An infinite GaS-type layer of GaSe, with a cell of 7.1 bohr and model ions

The sheet has two axes of 7.1 bohr at 120°, and each cell holds Ga at ±(0, 0, 2.35) and Se at (1/3, 2/3, 4.55), (1/3, 2/3, −4.55), given as two fractions of those axes and a height z in bohr. The atoms are clamped model ions, with Z = 3, r_c = 1 for Ga, and Z = 6, r_c = 0.85 for Se. They repel as point charges, and attract an electron by −Z[erf(2r/r_c + 2) + erf(2r/r_c − 2)]/2r. Electrons, N = 18 per cell, move in all of three-dimensional space with kinetic energy p²/2 and repulsion 1/r (atomic units). Bound the ground-state energy per cell, e, in the limit of large periodic supercells.

Bounds are rounded outwards (lower ones down, upper ones up). Gaps and percentages come from the printed numbers.

From below. Replace the repulsion by erf(r/s)/r with s = 1.6, which is smaller and has a positive Fourier transform. Its energy then lies above its tangent at any reference charge (Onsager). Neutralize each ion by Gaussian clouds ∝ exp(−r²/w²), with the charges Ga 1.6 (w = 2) + 1.4 (w = 3); Se 6 (w = 1.7). The electrons become independent, and a cloud of charge q adds q erf(r/√(w² + s²))/r to its ion's potential, which makes it short-ranged:

r | 0.5 | 1 | 2 | 3 | 4
Ga | 0.69 | −0.38 | −0.50 | −0.15 | −0.045
Se | 1.4 | −1.4 | −0.68 | −0.14 | −0.023

The constants per cell are −N/(s√π) = −6.347 for the electrons' self-energy, −16.724 for the clouds', and 1.627 from the leftover repulsions Σqq′ erfc(d/√(w² + w′² + s²))/d between sites at distance d. They come from these pairs, at unrounded d:

pair | d | number per cell | energy
Ga–Se | 4.652 | 6 | 1.305
Ga–Ga | 4.700 | 1 | 0.169
Ga–Ga | 7.100 | 6 | 0.090
Se–Se | 7.100 | 6 | 0.015
Ga–Se | 8.026 | 6 | 0.019
others | – | – | 0.029

Neumann walls can only lower the levels, so cut space at a centred slab of thickness 19. Outside it the potential exceeds −0.0040, so nothing there lies below the Fermi level, −0.141. Each screened ion's potential is negative from the walls on, so adding its mirror images lowers the potential inside and makes it periodic. Those bands are certified with 2518 cosine and plane waves, where a Schur complement for the others costs 0.0071, and on 100 k-points, where concavity in k costs 0.031. With both allowances they sum to at least −6.102, and the occupied ones, with all but the farthest waves' part of that complement, are:

band | parity | near k = 0 | sampled range | electrons | energy
1 | even in z | −0.672 | −0.672 to −0.641 | 2 | −1.304
2 | odd in z | −0.670 | −0.670 to −0.640 | 2 | −1.301
3 | even in z | −0.341 | −0.371 to −0.340 | 2 | −0.710
4 | odd in z | −0.263 | −0.346 to −0.263 | 2 | −0.634
5 | even in z | −0.186 | −0.277 to −0.186 | 2 | −0.496
6 | odd in z | −0.184 | −0.269 to −0.184 | 2 | −0.462
7 | even in z | −0.186 | −0.239 to −0.186 | 2 | −0.438
8 | odd in z | −0.184 | −0.214 to −0.184 | 2 | −0.410
9 | even in z | −0.152 | −0.175 to −0.141 | 2 | −0.314
The energies total −6.069. Concavity, the farthest waves and rounding take off another 0.033.

From above. Take Bloch orbitals that vanish on the walls (2409 waves, periodic parts frozen around each of 25 k-points). Confining the electric field to the slab can only raise its energy (Thomson), which bounds the electrostatics by an Ewald sum over mirror images, whose cores only repel. The freezing damps exchange at separation r by no more than a factor 1 − (r/16)², and what lies beyond is negative and dropped.

trial state | kinetic | ions and Hartree ≤ | exchange ≤ | e ≤ | time
unpolarized | 7.810 | −25.397 | −4.973 | −22.56 | 46 s

The lower bound depends on the clouds as follows, each with its own s. The sums list the three constants in the order above, and gaps are relative to the trial state's exchange energy.

clouds | s | constants + bands | e ≥ | gap to −22.56, over 4.973 | time
points (w = 0) | 2.4 | −4.231 − 21.157 + 0.154 − 5.181 | −30.42 | 158% | 9 s
Ga 3 (w = 2.4); Se 6 (w = 1.7) | 1.6 | −6.347 − 16.773 + 1.388 − 5.814 | −27.55 | 100% | 9 s
Ga 1.6 (w = 2) + 1.4 (w = 3); Se 6 (w = 1.7) | 1.6 | −6.347 − 16.724 + 1.627 − 6.102 | −27.55 | 100% | 9 s

At fixed clouds, s trades two losses, measured here in the best trial state: the dropped repulsion erfc(r/s)/r, mirror images included, and the energy of the density's fluctuations about its mean.

s | dropped repulsion | fluctuations | constants + bands | e ≥
0.72 | 0.425 | 9.50 | −14.105 − 19.065 + 1.076 − 1.539 | −33.64
1.1 | 1.00 | 5.00 | −9.232 − 18.162 + 1.252 − 2.731 | −28.88
1.6 | 2.13 | 2.64 | −6.347 − 16.724 + 1.627 − 6.102 | −27.55
2 | 3.29 | 1.74 | −5.078 − 15.521 + 2.075 − 9.519 | −28.05
2.4 | 4.65 | 1.23 | −4.231 − 14.357 + 2.678 − 13.277 | −29.19

The walls can also be moved in. The spreads are the electrons' uncertified rms z.

slab | potential outside ≥ | e ≥ (Neumann) | spread | e ≤ (Dirichlet) | spread
15 | −0.162 | −27.77 | 4.30 | −22.28 | 4.11
17 | −0.029 | −27.58 | 4.23 | −22.52 | 4.18
19 | −0.0040 | −27.55 | 4.21 | −22.56 | 4.20

So −27.55 ≤ e ≤ −22.56, a gap of 0.277 per electron. Per cell it is 100% of the trial exchange energy and 22% of the upper bound's size. Narrowing the slab to 15 costs 0.22 below and 0.28 above. At s = 1.6 the two losses make up 42.7% and 52.9% of the gap, and the band sum's allowances 0.8%, which leaves 3.6% for the rest.